How low can the lattice energy of rigid-ion TiSTe be, over all crystal structures?

Ions are modelled as classical hard spheres with central point charges: Ti⁴⁺ of radius 0.6 Å, S²⁻ of radius 1.85 Å and Te²⁻ of radius 2.2 Å. Two ions that don't overlap have the energy Z_i Z_j/r, with r in Å, so the unit is e²/(4πε₀ Å), about 14.4 eV. The radii only define a model, which needn't reproduce a real compound. Bound E₀, the infimum of the Ewald energy per formula unit over all periodic arrangements with the composition TiSTe, at any density and with any cell.

Bounds are rounded outwards (lower ones down, upper ones up), and the separate crystals' energies up. Gaps come from the printed bounds, as does the final percentage saved, which is rounded up.

Onsager spreads each charge over its ion's surface. By Newton's theorem no pair energy changes, and the total with the self-energies Z²/(2R) is a nonnegative field energy. So E₀ ≥ −(16/0.6 + 4/1.85 + 4/2.2)/2 ≈ −(26.6667 + 2.1622 + 1.8182)/2 ≥ −15.33. Shells of like sign may overlap, since that only lowers their repulsion. So the cations' shells can grow by δ if the anions' shrink by δ. The best δ solves 16/(0.6 + δ)² = 4/(1.85 − δ)² + 4/(2.2 − δ)², and δ = 0.91 gives E₀ ≥ −(16/1.51 + 4/0.94 + 4/1.29)/2 ≈ −(10.596 + 4.2553 + 3.1008)/2 ≥ −8.98.

The contact distances are Ti–Ti 1.2, Ti–S 2.45, Ti–Te 2.8, S–S 3.7, S–Te 4.05, Te–Te 4.4, and the radius ratios are 0.32 and 0.27. Each structure type (or its antitype) below has its free parameters tuned within a range and is shrunk until ions touch. Only the nearest shells are listed.
type | S around Ti | Te around Ti | touching, to 0.5% | volume (Å³) | E, at most
PbFCl (c/a = 1.64) | 4 at 2.94, 8 at 6.00 | 5 at 4.09–4.13, 1 at 4.44 | S–S, S–Te, Te–Te | 117 | −5.928
half-Heusler | 4 at 3.51, 12 at 6.72 | 4 at 3.51, 12 at 6.72 | S–Te | 133 | −5.746
The first is P4/nmm (origin choice 1) with a = 5.233 and c/a = 1.637, Ti at (0, 1/2, 0.157), S at (0, 0, 0), Te at (0, 1/2, 0.639). Separate crystals, (1/2) TiS₂ (rutile type, −7.273 each) + (1/2) TiTe₂ (ideal cristobalite type, −6.361 each), give −6.817, which is lower.
The PbFCl type lies 3.052 above the better smearing bound. No shells overlap in it, so all of that is field energy.

More generally, replace each pair energy by a smooth h_ij(r) that is no larger beyond contact. If the matrix of Fourier transforms ĥ_ij(k) is positive semidefinite, the sum of h over all pairs and self-pairs is a sum of squares over k, so E₀ ≥ −[h_TiTi(0) + h_SS(0) + h_TeTe(0)]/2. A semidefinite program takes h_ij as a Gaussian-smoothed pair energy plus a polynomial in r² times a Gaussian, and interval arithmetic verifies it. Its dual is the relaxed optimum, a set of neighbour shells (uncertified, and counted only above 0.02 neighbours) that no crystal need have. Gaps are relative to the best lattice energy found.
method | S touching Ti | Te touching Ti | h_TiTi(0), h_SS(0), h_TeTe(0) | lower bound | gap | seconds (per Gaussian width)
ionic radii | – | – | 26.667, 2.162, 1.818 | −15.33 | 125% | –
shifted radii | – | – | 10.596, 4.255, 3.101 | −8.98 | 32% | –
degree 3 | 2.91 | 3.43 | 7.732, 4.114, 3.215 | −7.531 | 10% | 0.4
degree 7 | 2.86 | 2.4 | 7.516, 4.077, 2.994 | −7.294 | 7.0% | 0.8
degree 15 | 2.81 | 2.38 | 7.530, 4.030, 2.975 | −7.268 | 6.6% | 1.4
degree 23 | 2.81 | 2.38 | 7.530, 4.029, 2.974 | −7.267 | 6.6% | 2.2
So −7.267 ≤ E₀ ≤ −6.817.

nearest shells | relaxed optimum | PbFCl type
Ti around Ti | 8.63 at 4.83, 6.38 at 5.99 | 4 at 4.57, 4 at 5.23
S around Ti | 2.81 at 2.45, 11.7 at 5.17 | 4 at 2.94, 8 at 6.00
Te around Ti | 2.38 at 2.80, 8.77 at 5.53 | 5 at 4.09–4.13, 1 at 4.44
S around S | 6.49 at 3.70, 10.1 at 5.75 | 4 at 3.70, 4 at 5.23
Te around S | 7.85 at 4.05, 3.32 at 6.12 | 4 at 4.05, 4 at 6.07
Te around Te | 2.2 at 4.40, 9.23 at 6.49 | 4 at 4.40, 4 at 5.23
Without the hard cores between like charges, the bound falls to −8.05, and the optimum has S–S pairs at 2.47, S–Te pairs at 2.96 and Te–Te pairs at 3.45.

So forming TiSTe from the separate crystals above can save at most 6.7% of their lattice energy.